A one-dimensional cluster A₂B₂C with contact forces

The real line holds two bosons A of mass 9, two bosons B of mass 5 and a fixed centre C. H = Σpᵢ²/2mᵢ + Σgᵢⱼδ(xᵢ − xⱼ) over ten pairs (ħ = 1), where g(AA) = −1, g(AB) = −1, g(AC) = −3, g(BB) = −3 and g(BC) = −2. Is A₂B₂C stable, and where is the bottom E of its spectrum?

Decimal bounds, including those on the margin of stability, are rounded outwards (lower ones down, upper ones up). Percentages come from the printed bounds.

A pair of reduced mass μ has the cusp exp(−κ|x|), with κ = −μg: κ(AA) = 1 × 9/2 = 9/2, κ(AB) = 1 × 45/14 = 45/14, κ(AC) = 3 × 9 = 27, κ(BB) = 3 × 5/2 = 15/2 and κ(BC) = 2 × 5 = 10. So A₂ is bound at −½ × 9/2 × 1 = −9/4, AB is bound at −½ × 45/14 × 1 = −45/28, AC is bound at −½ × 27 × 3 = −81/2, B₂ is bound at −½ × 15/2 × 3 = −45/4 and BC is bound at −½ × 10 × 2 = −10.

Share each particle's kinetic energy equally among its attractive pairs (four for A, four for B), which then have reduced masses μ(AA) = 18, μ(AB) = 90/7, μ(AC) = 36, μ(BB) = 10 and μ(BC) = 20. That gives E ≥ −Σμg²/2 = −3386/7 ≥ −483.7143.

Barta: E is at least the least Hψ/ψ of any positive ψ. The product ψ of the ten cusps cancels every δ, and decays in each gap at the rate a = Σκ of the pairs spanning it. With vᵢ = −∂ᵢ ln ψ/mᵢ, the 16 orderings up to reflection have
ordering | a | v | Hψ/ψ = −Σ½mv² | probability
AABBC | 531/14, 468/7, 1091/14, 74 | −59/14, −45/14, −31/14, 11/14, 0 | −1963/14 | 0.0165
AABCB | 531/14, 468/7, 1091/14, 335/14 | −59/14, −45/14, −31/14, 0, 67/14 | −2743/14 | 0.0512
AACBB | 531/14, 468/7, 230/7, 335/14 | −59/14, −45/14, 0, 25/14, 67/14 | −2683/14 | 0.1214
ABABC | 531/14, 388/7, 1091/14, 74 | −59/14, −7/2, −5/2, 11/14, 0 | −1963/14 | 0.0200
ABACB | 531/14, 388/7, 1091/14, 335/14 | −59/14, −7/2, −5/2, 0, 67/14 | −2743/14 | 0.0617
ABBAC | 531/14, 388/7, 811/14, 74 | −59/14, −7/2, −1/2, −25/14, 0 | −12301/98 | 0.0269
ABBCA | 531/14, 388/7, 811/14, 531/14 | −59/14, −7/2, −1/2, 0, 59/14 | −18727/98 | 0.0524
ABCAB | 531/14, 388/7, 388/7, 335/14 | −59/14, −7/2, 0, 7/2, 67/14 | −3121/14 | 0.0868
ABCBA | 531/14, 388/7, 388/7, 531/14 | −59/14, −7/2, 0, 7/2, 59/14 | −21667/98 | 0.0274
ACABB | 531/14, 811/14, 230/7, 335/14 | −59/14, 0, 39/14, 25/14, 67/14 | −2521/14 | 0.1401
ACBAB | 531/14, 811/14, 388/7, 335/14 | −59/14, 0, 1/2, 7/2, 67/14 | −2701/14 | 0.0830
BAABC | 335/14, 388/7, 1091/14, 74 | −67/14, −7/2, −5/2, 11/14, 0 | −13921/98 | 0.0316
BAACB | 335/14, 388/7, 1091/14, 335/14 | −67/14, −7/2, −5/2, 0, 67/14 | −19381/98 | 0.0978
BABAC | 335/14, 388/7, 811/14, 74 | −67/14, −7/2, −1/2, −25/14, 0 | −1783/14 | 0.0426
BACAB | 335/14, 388/7, 388/7, 335/14 | −67/14, −7/2, 0, 7/2, 67/14 | −22027/98 | 0.0688
BBAAC | 335/14, 230/7, 811/14, 74 | −67/14, −25/14, −39/14, −25/14, 0 | −229/2 | 0.0718
The least value, in BACAB, proves E ≥ −22027/98 ≥ −224.7654. The probabilities go as 1/Πa, halved for ABCBA and BACAB with no separate mirror image, and averaging with their unrounded values gives E ≤ −183.4846.

The v need not be a gradient. Squaring ∂ᵢ + mᵢvᵢ proves E ≥ −max Σ½mv² whenever the separation speeds of two neighbours, before and after their exchange, add up to at least −2g: 2 for AA, 2 for AB, 6 for AC, 6 for BB and 4 for BC. The centre C keeps v = 0. The optimum rounds to this, with v reversed and negated in mirror images.
ordering | v | Σ½mv²
AABBC | −4.76, −3.76, −2.96, 0.04, 0 | 187.4864
AABCB | −4.36, −3.36, −2.04, 0, 4.04 | 187.5544
AACBB | −4.05, −3.05, 0, 1.96, 4.96 | 186.7805
ABABC | −4.75, −4.22, −3.02, −0.06, 0 | 187.10305
ABACB | −4.35, −3.42, −2.74, 0, 3.94 | 186.98545
ABBAC | −4.87, −4.43, −1.43, −2.39, 0 | 186.605
ABBCA | −4.42, −3.9, −0.9, 0, 3.61 | 186.60825
ABCAB | −3.93, −2.86, 0, 3.26, 4.43 | 186.8375
ABCBA | −3.93, −3.1, 0, 3.1, 3.93 | 187.0541
ACABB | −3.62, 0, 2.95, 2.44, 5.44 | 186.99905
ACBAB | −3.6, 0, 1.14, 3.65, 5.13 | 187.3125
BAABC | −5.47, −4, −3, −0.24, 0 | 187.44625
BAACB | −4.77, −3.7, −2.7, 0, 3.76 | 186.63625
BABAC | −5.64, −4.08, −1.64, −2.4, 0 | 187.0768
BACAB | −4.23, −3.3, 0, 3.3, 4.23 | 187.4745
BBAAC | −5.94, −2.94, −3.38, −2.38, 0 | 186.7176
In AACBB, for instance, AA has 2 × 1 = 2, AC has 3.05 + 2.95 = 6 with ACABB, CB has 1.96 + 2.04 = 4 with AABCB and BB has 2 × 3 = 6. Hence E ≥ −187.5544.

For an upper bound, let the rate in a gap depend freely on the two groups that it separates: a = 36.7 for A–AB₂C, 23.3 for B–A₂BC, 81.5 for C–A₂B₂, 66.4 for A₂–B₂C, 54.5 for AB–ABC, 61 for AC–AB₂, 34.6 for B₂–A₂C and 79.3 for BC–A₂B.
ordering | probability, rounded to sum to 1 | v | Σ½mv² | contacts Σga
AABBC | 0.0153 | −367/90, −3.3, −2.58, −0.44, 0 | 141.0 | −36.7 − 66.4 − 237.9 − 163 = −504
AABCB | 0.0534 | −367/90, −3.3, −2.58, 0, 4.66 | 194.8 | −36.7 − 66.4 − 158.6 − 46.6 = −308.3
AACBB | 0.1225 | −367/90, −3.3, 0, 2.26, 4.66 | 190.9 | −36.7 − 199.2 − 69.2 − 69.9 = −375
ABABC | 0.0186 | −367/90, −3.56, −124/45, −0.44, 0 | 141.2 | −36.7 − 54.5 − 79.3 − 163 = −333.5
ABACB | 0.0651 | −367/90, −3.56, −124/45, 0, 4.66 | 195.0 | −36.7 − 54.5 − 237.9 − 46.6 = −375.7
ABBAC | 0.0242 | −367/90, −3.56, −1.3, −41/18, 0 | 134.1 | −36.7 − 163.5 − 61 − 244.5 = −505.7
ABBCA | 0.0537 | −367/90, −3.56, −1.3, 0, 367/90 | 185.6 | −36.7 − 163.5 − 122 − 110.1 = −432.3
ABCAB | 0.0947 | −367/90, −3.56, 0, 52/15, 4.66 | 214.9 | −36.7 − 109 − 163.5 − 23.3 = −332.5
ABCBA | 0.0301 | −367/90, −3.56, 0, 3.56, 367/90 | 213.0 | −36.7 − 109 − 109 − 36.7 = −291.4
ACABB | 0.1333 | −367/90, 0, 44/15, 2.26, 4.66 | 180.6 | −110.1 − 183 − 34.6 − 69.9 = −397.6
ACBAB | 0.0846 | −367/90, 0, 1.3, 52/15, 4.66 | 187.4 | −110.1 − 122 − 54.5 − 23.3 = −309.9
BAABC | 0.0293 | −4.66, −52/15, −124/45, −0.44, 0 | 143.0 | −23.3 − 54.5 − 79.3 − 163 = −320.1
BAACB | 0.1025 | −4.66, −52/15, −124/45, 0, 4.66 | 196.8 | −23.3 − 54.5 − 237.9 − 46.6 = −362.3
BABAC | 0.0381 | −4.66, −52/15, −1.3, −41/18, 0 | 135.9 | −23.3 − 54.5 − 61 − 244.5 = −383.3
BACAB | 0.0746 | −4.66, −52/15, 0, 52/15, 4.66 | 216.7 | −23.3 − 163.5 − 163.5 − 23.3 = −373.6
BBAAC | 0.0600 | −4.66, −2.26, −44/15, −41/18, 0 | 129.1 | −69.9 − 34.6 − 61 − 244.5 = −410
The unrounded entries give E ≤ −184.6665, and sums of 3, 8 and 24 such functions, with identical particles told apart and then symmetrized, give −184.8499, −185.5031 and −185.7622 (2.7 s).

Against E ≤ −185.7622, relative gaps are 160% for shared kinetic energy, 21% for Barta and 0.66% for the unrounded v, whose bound is −186.9938 (30 ms). Uncertified, the optimum's multipliers (and the trial state) give probability 0.124 (0.129) to ACABB, 0.128 (0.125) to AACBB and 0.113 (0.109) to BAACB, the trial state's three likeliest orderings, while ⟨δ⟩ is 18.47 (18.14) for AA, 13.77 (13.53) for AB, 31.48 (31.38) for AC, 13.36 (13.04) for BB and 17.87 (17.77) for BC.

The same bound on the fragments gives thresholds of at least −125.5010 for B + A₂BC, at least −107.4409 for B₂ + A₂C, at least −105.8502 for A + AB₂C, at least −60.7776 for AB + ABC, at least −58.0257 for AC + AB₂, at least −45.8967 for A₂ + B₂C, at least −29.9371 for C + A₂B₂ and at least −17.2675 for BC + A₂B. So A₂B₂C is stable, by at least 60.2612, or about 32% of |E|.